Blume–Capel model on the fluorite lattice, with J₁, J₂, h and D

The infinite fluorite lattice has sites (0,0,0) of type A and (1,1,−1), (1,1,1) of type B, repeated with periods (2,2,0), (2,0,2) and (0,2,2), with metric R² = x² + y² + z². Each site has a spin S = 0 or ±1, and H = Σ J SᵢSⱼ + Σ D Sᵢ² − Σ h Sᵢ, counting each pair once, with couplings labelled by symmetry class.

class | R² | example | pairs per site
1 | 3 | (0,0,0) to (1,1,1), A–B | 8/3
2 | 4 | (−1,1,1) to (1,1,1), B–B | 2

Bound the ground-state energy per site, E₀, for (J₁, J₂, h, D) = (4, 3, 9, 4), (6, 3, 1, 7) and (5, 4, 1, 4).

With spatial averages M = ⟨S⟩, Q = ⟨S²⟩ and C = ⟨SᵢSⱼ⟩, the energy per site is E = (8/3)J₁C₁ + 2J₂C₂ − (1/3)hM_A − (2/3)hM_B + (1/3)DQ_A + (2/3)DQ_B. An inequality that holds in every state of a small cluster can be averaged over all the cluster's symmetry images. That makes it a linear constraint on these moments in any configuration, periodic or not. Below, a, b, c, … are the values on a cluster's sites, in order, and brackets give the classes of their pairs. Each step adds a constraint that the last optimum violates, and minimizes E again. The steps were picked from a wider search, with the final certificate known.

For (4, 3, 9, 4), E = −3M_A − 6M_B + (4/3)Q_A + (8/3)Q_B + (32/3)C₁ + 6C₂. Term by term, E ≥ −77/3 at the moments (M_A, M_B, Q_A, Q_B, C₁, C₂) = (1, 1, 0, 0, −1, −1).
On the site a (1,1,1) [type B], the integer N = a has ⟨N⟩ = M_B and ⟨N²⟩ = Q_B, so N(N−1) ≥ 0 gives L₁ = −M_B + Q_B ≥ 0. It was −1 at the last optimum; now linear programming gives E ≥ −23 at (1, 1, 0, 1, −1, −1).
On (0,0,0) [type A], (a)(a−1) ≥ 0 gives L₂ = −M_A + Q_A ≥ 0. It was −1; now E ≥ −65/3 at (1, 1, 1, 1, −1, −1).
On (−1,1,1), (1,1,1) [types BB; in class 2], (a+b)(a+b−1) ≥ 0 gives L₃ = −M_B + Q_B + C₂ ≥ 0. It was −1; now E ≥ −47/3 at (1, 1, 1, 1, −1, 0).
On (0,0,0), (1,1,1) [types AB; in class 1], (a+b)(a+b−1) ≥ 0 gives L₄ = −M_A − M_B + Q_A + Q_B + 2C₁ ≥ 0. It was −2; now E ≥ −38/3 at (0, 0, 1, 1, −1, −1).
On the triangle a (0,0,0), b (−1,1,1), c (1,1,1) [types ABB; ab, ac in class 1; bc in 2], (a+b+c)(a+b+c−1) ≥ 0 gives L₅ = −M_A − 2M_B + Q_A + 2Q_B + 4C₁ + 2C₂ ≥ 0. It was −3; now E ≥ −5 at (1, 1, 1, 1, 0, 0).
The certificate is E + 5 = (2/3)L₃ + (8/3)L₅ + (1/3)(1 − M_A) + (4/3)(1 − Q_A) + (10/3)(1 − Q_B), in which no term is negative. From above, a search of periodic cells suggests S = −1 where x + y + z ≡ 1 mod 4; otherwise S = +1 (3-site cell). Per cell SᵢSⱼ sums to 0 over 8 and −6 over 6 pairs, and the moments are (1, 0, 1, 1, 0, −1), so E₀ = −5.
Relative to the ordering energy (a uniformly random configuration’s energy minus this one’s), 8/3 + 5 = 23/3, the gap went 270%, 235%, 217%, 139%, 100%, 0, and dropping one constraint reopens it to 8.7% (L₃) or 100% (L₅).

For (6, 3, 1, 7), E = −(1/3)M_A − (2/3)M_B + (7/3)Q_A + (14/3)Q_B + 16C₁ + 6C₂. With L₁ to L₅, E ≥ −14 at (−1, −1, 1, 1, −1, −1).
On the sites of L₄, (a+b)(a+b+1) ≥ 0 gives L₆ = M_A + M_B + Q_A + Q_B + 2C₁ ≥ 0. It was −2; now E ≥ −82/9 at (1/3, −1, 1, 1, −2/3, −1).
On the sites of L₅, 2a² + b² + c² + 3ab + 3ac + 2bc ≥ 0 in all 3³ states, so L₇ = Q_A + Q_B + 3C₁ + C₂ ≥ 0. It was −1; now E ≥ −38/9 at (1, −2/3, 1, 1, −1/3, −1).
On the sites of L₅, ab + ac + bc ≥ −1 in all 3³ states, so L₈ = 1 + 2C₁ + C₂ ≥ 0. It was −2/3; now E ≥ −10/3 at (1, −1/2, 1, 1/2, −1/2, 0).
The certificate is E + 10/3 = (1/3)L₅ + 4L₇ + (4/3)L₈ + 2(1 − Q_A). Take S = −1 on type A and S = +1 on type B. Per cell SᵢSⱼ sums to −8 over 8 and 6 over 6 pairs, and the moments are (−1, 1, 1, 1, −1, 1), so E₀ = −10/3.
Relative to the ordering energy, 14/3 + 10/3 = 8, the gap went 133%, 72%, 11%, 0, and dropping one constraint reopens it to 4.2% (L₅), 25% (L₇) or 11% (L₈). In this structure (1,1,1) and its periodic copies can each change at no cost, and no two share a term, so the residual entropy is at least (1/3) ln 2 per site.

For (5, 4, 1, 4), E = −(1/3)M_A − (2/3)M_B + (4/3)Q_A + (8/3)Q_B + (40/3)C₁ + 8C₂. With L₁ to L₈, E ≥ −19/3 at (1, −1, 1, 0, 0, −1).
On the sites of L₃, (a+b)(a+b+1) ≥ 0 gives L₉ = M_B + Q_B + C₂ ≥ 0. It was −2; now E ≥ −16/3 at (0, 0, 0, 1, 0, −1).
The certificate is E + 16/3 = (7/9)L₃ + (1/3)L₅ + (4/9)L₇ + (16/3)L₈ + (7/9)L₉ + (5/9)Q_A. Take S = −1 where x + y + z ≡ 3 mod 4; S = +1 for 1; otherwise S = 0 (3-site cell). Per cell SᵢSⱼ sums to 0 over 8 and −6 over 6 pairs, which matches the optimum, so E₀ = −16/3.
Relative to the ordering energy, 8/3 + 16/3 = 8, the gap went 13%, 0, and dropping one constraint reopens it to 4.2% (L₃), 2.1% (L₇), 38% (L₈) or 13% (L₉). Dropping just L₅ costs nothing. For general couplings the multipliers are (6J₂ + D − 4J₁ − h)/9 on L₃, h/3 on L₅, (8J₁ − 12J₂ − 4h + 4D)/9 on L₇, (6J₂ − 2D)/3 on L₈, (6J₂ + D − 4J₁ − h)/9 on L₉ and (12J₂ + h − 8J₁ − D)/9 on Q_A. Varying h alone, the proof holds for 0 ≤ h ≤ 2.

The searches whose results were kept took 0.2 s.